Testing a trial state with one node for a Hulthén potential with exponential terms

(a) A particle in three dimensions has H = −∇² + V with V = −10/(e^r − 1) + 4e^(−r) − 10e^(−2r) (ħ²/2m = 1). E₀ < E₁ < … are its levels among s states. On u = rψ, with u(0) = 0, H acts as −u″ + Vu. Put z = 1 − e^(−r) ∈ (0, 1), so that z′ = 1 − z and V = −10/z + 4 + 16z − 10z². The state u = (z − 1/4)φ with φ = z e^(−5r) has as many nodes as the eigenfunction of E₁, and mean energy C. Prove or refute the claim E₁ ≤ C.
(b) As in (a), with V = −10/(e^r − 1) + 10e^(−r) − 10e^(−2r) (which becomes −10/z + 10 + 10z − 10z²).

Bounds are rounded outwards (lower ones down, upper ones up), and C is rounded towards E₁. Gaps and percentages come from the rounded numbers as printed.

(a) The variational principle covers the trial state only if it is orthogonal to the exact lowest state. Here u′/φ = −1/(4z) + 7/2 − 7z. Averaging over the normalized φ², ⟨zⁿ⁺¹⟩/⟨zⁿ⟩ = (n + 3)/(n + 13), so ⟨1/z²⟩ = 66, ⟨1/z⟩ = 6, ⟨z⟩ = 3/13, ⟨z²⟩ = 6/91, ⟨z³⟩ = 2/91 and ⟨z⁴⟩ = 3/364. Then
  norm = ⟨1/16 − z/2 + z²⟩ = 1/16 − 3/26 + 6/91 = 19/1456
  kinetic = ⟨1/(16z²) − 7/(4z) + 63/4 − 49z + 49z²⟩ = 33/8 − 21/2 + 63/4 − 147/13 + 42/13 = 135/104
  potential = ⟨−5/(8z) + 21/4 − 11z − 37z²/8 + 21z³ − 10z⁴⟩ = −15/4 + 21/4 − 33/13 − 111/364 + 6/13 − 15/182 = −27/28
so C = (135/104 − 27/28)/(19/1456) = 486/19 > 25.57.

The Hulthén potential V₀ = −11/z has levels eₙ = −(11 + (n + 1)²)²/(2n + 2)² while (n + 1)² < 11, and a continuum from −11. Since
  z(V − V₀ − 11) = 1 − 7z + 16z² − 10z³ = (1 − z)[9(z − 1/3)² + z²] ≥ 0
min–max gives E₁ ≥ −225/16 + 11 = −49/16.

A second Ritz value is always an upper bound. Take φ = z e^(−3r/2) and the orthogonal χ = (z − 1/2)φ. Matrix elements are taken as (g, Hh) = ∫(g′h′ + Vgh). Averaging over the normalized φ², ⟨zⁿ⁺¹⟩/⟨zⁿ⟩ = (n + 3)/(n + 6), so ⟨1/z²⟩ = 10, ⟨1/z⟩ = 5/2, ⟨z⟩ = 1/2, ⟨z²⟩ = 2/7, ⟨z³⟩ = 5/28 and ⟨z⁴⟩ = 5/42. Then
  (φ, Hφ) = ⟨1/z² − 15/z + 41/4 + 16z − 10z²⟩ = 10 − 75/2 + 41/4 + 8 − 20/7 = −339/28
  (φ, Hχ) = ⟨−1/(2z²) + 19/(2z) − 189/8 + 19z/4 + 21z² − 10z³⟩ = −5 + 95/4 − 189/8 + 19/8 + 6 − 25/14 = 12/7
  (χ, Hχ) = ⟨1/(4z²) − 23/(4z) + 401/16 − 131z/4 − 9z²/4 + 26z³ − 10z⁴⟩ = 5/2 − 115/8 + 401/16 − 131/8 − 9/14 + 65/14 − 25/21 = −127/336
  ‖χ‖² = ⟨1/4 − z + z²⟩ = 1/4 − 1/2 + 2/7 = 1/28
The Ritz values solve (E + 339/28)(E + 127/12) = 576/7, so E₀ ≤ −953/84 − √((16/21)² + 576/7) < −20.44 and E₁ ≤ −953/84 + √((16/21)² + 576/7) < −2.24. That is less than C, so the claim is true here.

So −3.07 ≤ E₁ ≤ −2.24, a gap of 4.0% of the spacing E₁ − E₀ (20.8). Numerically (uncertified) E₁ ≈ −2.283. On the same scale the lower bound misses it by 3.8%, and the upper by 0.21%.

(b) Here u′/φ = −1/(4z) + 7/2 − 7z. Averaging over the normalized φ², ⟨zⁿ⁺¹⟩/⟨zⁿ⟩ = (n + 3)/(n + 13), so ⟨1/z²⟩ = 66, ⟨1/z⟩ = 6, ⟨z⟩ = 3/13, ⟨z²⟩ = 6/91, ⟨z³⟩ = 2/91 and ⟨z⁴⟩ = 3/364. Then
  norm = ⟨1/16 − z/2 + z²⟩ = 1/16 − 3/26 + 6/91 = 19/1456
  kinetic = ⟨1/(16z²) − 7/(4z) + 63/4 − 49z + 49z²⟩ = 33/8 − 21/2 + 63/4 − 147/13 + 42/13 = 135/104
  potential = ⟨−5/(8z) + 45/8 − 115z/8 + 35z²/8 + 15z³ − 10z⁴⟩ = −15/4 + 45/8 − 345/104 + 15/52 + 30/91 − 15/182 = −165/182
so C = (135/104 − 165/182)/(19/1456) = 30.

The Hulthén potential V₀ = −10/z has levels eₙ = −(10 + (n + 1)²)²/(2n + 2)² while (n + 1)² < 10, and a continuum from −10. Since
  V − V₀ − 10 = 10z − 10z² = 10z(1 − z) ≥ 0
min–max gives E₁ ≥ −49/4 + 10 = −9/4.

Take φ = z e^(−r) and the orthogonal χ = (z − 3/5)φ. Averaging over the normalized φ², ⟨zⁿ⁺¹⟩/⟨zⁿ⟩ = (n + 3)/(n + 5), so ⟨1/z²⟩ = 6, ⟨1/z⟩ = 2, ⟨z⟩ = 3/5, ⟨z²⟩ = 2/5, ⟨z³⟩ = 2/7 and ⟨z⁴⟩ = 3/14. Then
  (φ, Hφ) = ⟨1/z² − 14/z + 14 + 10z − 10z²⟩ = 6 − 28 + 14 + 6 − 4 = −6
  (φ, Hχ) = ⟨−3/(5z²) + 52/(5z) − 127/5 + 10z + 16z² − 10z³⟩ = −18/5 + 104/5 − 127/5 + 6 + 32/5 − 20/7 = 47/35
  (χ, Hχ) = ⟨9/(25z²) − 186/(25z) + 736/25 − 188z/5 + 17z²/5 + 22z³ − 10z⁴⟩ = 54/25 − 372/25 + 736/25 − 564/25 + 34/25 + 44/7 − 15/7 = −59/175
  ‖χ‖² = ⟨9/25 − 6z/5 + z²⟩ = 9/25 − 18/25 + 2/5 = 1/25
The Ritz values solve (E + 6)(E + 59/7) = 2209/49, so E₀ ≤ −101/14 − √((17/14)² + 2209/49) < −14.03 and E₁ ≤ −101/14 + √((17/14)² + 2209/49) < −0.39. That is less than C, so the claim is true here.

So −2.25 ≤ E₁ ≤ −0.39, a gap of 10% of the spacing E₁ − E₀ (18.0). Numerically (uncertified) E₁ ≈ −0.481. On the same scale the lower bound misses it by 9.8%, and the upper by 0.51%.